Zero-point energy of BO₂⁻ with the exact kinetic energy

In BO₂⁻, let ρ₁ and ρ₂ be the vectors from the central B to the two O atoms, in units of 1.263 Å, and θ the angle between them. Put uᵢ = 1/|ρᵢ|, zᵢ = 1 − uᵢ and d = cos θ + 1. With the commonest isotopes and the centre of mass removed, in cm⁻¹,

H = −0.6607(∇₁² + ∇₂²) − (0.9797∇₁ + 0.9797∇₂)² + V₁ + V₂ + 0.6607(u₁² + u₂²)(25600d + 10300d²) + W,
Vᵢ = 411000zᵢ² − 269000zᵢ³ + 1000000zᵢ⁶,
W = 86000z₁z₂.

The potential was fitted to B3LYP/def2-TZVPPD gradients near equilibrium, except for the sixth powers, which were added to keep each Vᵢ above most of its quadratic term. The rounded numbers define H. Bound the lowest of its levels E₀ ≤ E₁ ≤ … with zero angular momentum and no exchange symmetry imposed. All claims are about this model, not about experiment.

Bounds, including any figure marked "at least", are rounded outwards (lower ones down, upper ones up), and the coefficients of inequalities in the safe direction. Gaps and percentages come from the printed bounds.

Three steps lead to a solvable operator below H. The term with the sum of gradients is the central B atom's kinetic energy, which is nonnegative and is dropped. By Sturm's theorem Vᵢ ≥ 328000zᵢ². And completing squares, 86000z₁z₂ ≥ −43000(z₁² + z₂²).

At zero angular momentum ψ depends only on the lengths ρᵢ and on c = cos θ, and on ρ₁ρ₂ψ each −∇ᵢ² acts as −∂²/∂ρᵢ² + uᵢ²L², with L² = −∂_c(1 − c²)∂_c. What is left therefore separates, since both bonds see the same angular operator L² + 25600d + 10300d². Its lowest levels λ are at least 226.17 and 680.1, as found in Legendre polynomials with the potential among high degrees replaced by its minimum.

Each bond is then a Kratzer problem k(−∂²/∂ρ² + λu²) + Dz², with levels D(1 − g/n²) for g = D/k and n = v + ½ + √(g + λ + ¼), v = 0, 1, …. For B–O, k = 0.6607 and D = 328000 − 43000 = 285000, so g ≈ 431361 and the lowest has n − √g ≈ 0.672349 and an energy of at least 582.61. Adding the two bonds' energies at the same λ, for quanta (v₁, v₂, angular), gives E₀ ≥ 1165.22 from (0, 0, 0), E₁ ≥ 1762.42 from (0, 0, 1), E₂ ≥ 2028.46 from (0, 1, 0) and E₃ ≥ 2028.46 from (1, 0, 0) (200 ms).

That bound on E₀ is 943 under the best upper bound below, or 45% of E₀. In the best trial state below (uncertified), the central atom's kinetic energy accounts for 580 of it, the lowered stretching curves for 158 and the cross terms for 54; the other 151 is gained by relaxing the state.

Temple's inequality needs a bound on E₁ above E₀ ≈ 2107.9, and 1762.42 is below it. Call the separable operator H₀. The levels of H₀ + t(H − H₀) rise with t, so a lower bound at one t holds at all larger t, and for H. If at some t a level's Ritz value is under the known bound on the next, Lehmann's method bounds that level and all lower ones from below. Starting from the separable state (0, 1, 1), with 520 functions (28 s):

t | known | Ritz value of the level beneath, at this t | new bounds
0.08 | E₅ ≥ 2624.3 | 2586.8 | E₄ ≥ 2586.7
0.2 | E₄ ≥ 2586.7 | 2507.8 | E₃ ≥ 2507.7
0.32 | E₃ ≥ 2507.7 | 2459.4 | E₂ ≥ 2459.4
0.36 | E₂ ≥ 2459.4 | 2404.5 | E₁ ≥ 2404.4

Now take ρ₁^504.9 exp(−504ρ₁) ρ₂^504.9 exp(−504ρ₂) (1 − cos θ)^114 times a polynomial in ρ₁, ρ₂ and cos θ. All integrals are rational multiples of its norm (3.5 s). The Ritz energy ε is an upper bound, and with E₁ ≥ 2404.4 and the variance σ², Temple's lower bound is ε − σ²/(2404.4 − ε), provided that the denominator is positive.

degree | functions | ε | σ² | Temple's bound | gap/E₀
0 | 1 | 2217 | 319700 | 511 | 81%
2 | 10 | 2117 | 41470 | 1972 | 6.9%
4 | 35 | 2109 | 4386 | 2093 | 0.76%
6 | 84 | 2108.0 | 439.9 | 2106.4 | 0.076%
8 | 165 | 2107.88 | 44.94 | 2107.72 | 0.0076%
10 | 286 | 2107.876 | 4.572 | 2107.859 | 0.00081%

So 2107.859 ≤ E₀ ≤ 2107.876 for BO₂⁻. The harmonic frequencies of this H are 1948.91, 1095.37, 590.89 and 590.89, and half their sum, 2113.03, is too high by at least 5.1. The best state has ⟨zᵢ⟩ = 0.00318 and ⟨d⟩ = 0.0087, uncertified.

Gaps and ratios use the printed bounds unless stated. Intermediate decimals and uncertified values are each rounded from full precision, but the half sum and the gain from relaxing use the printed ones. The final lower bound is the row of degree 10.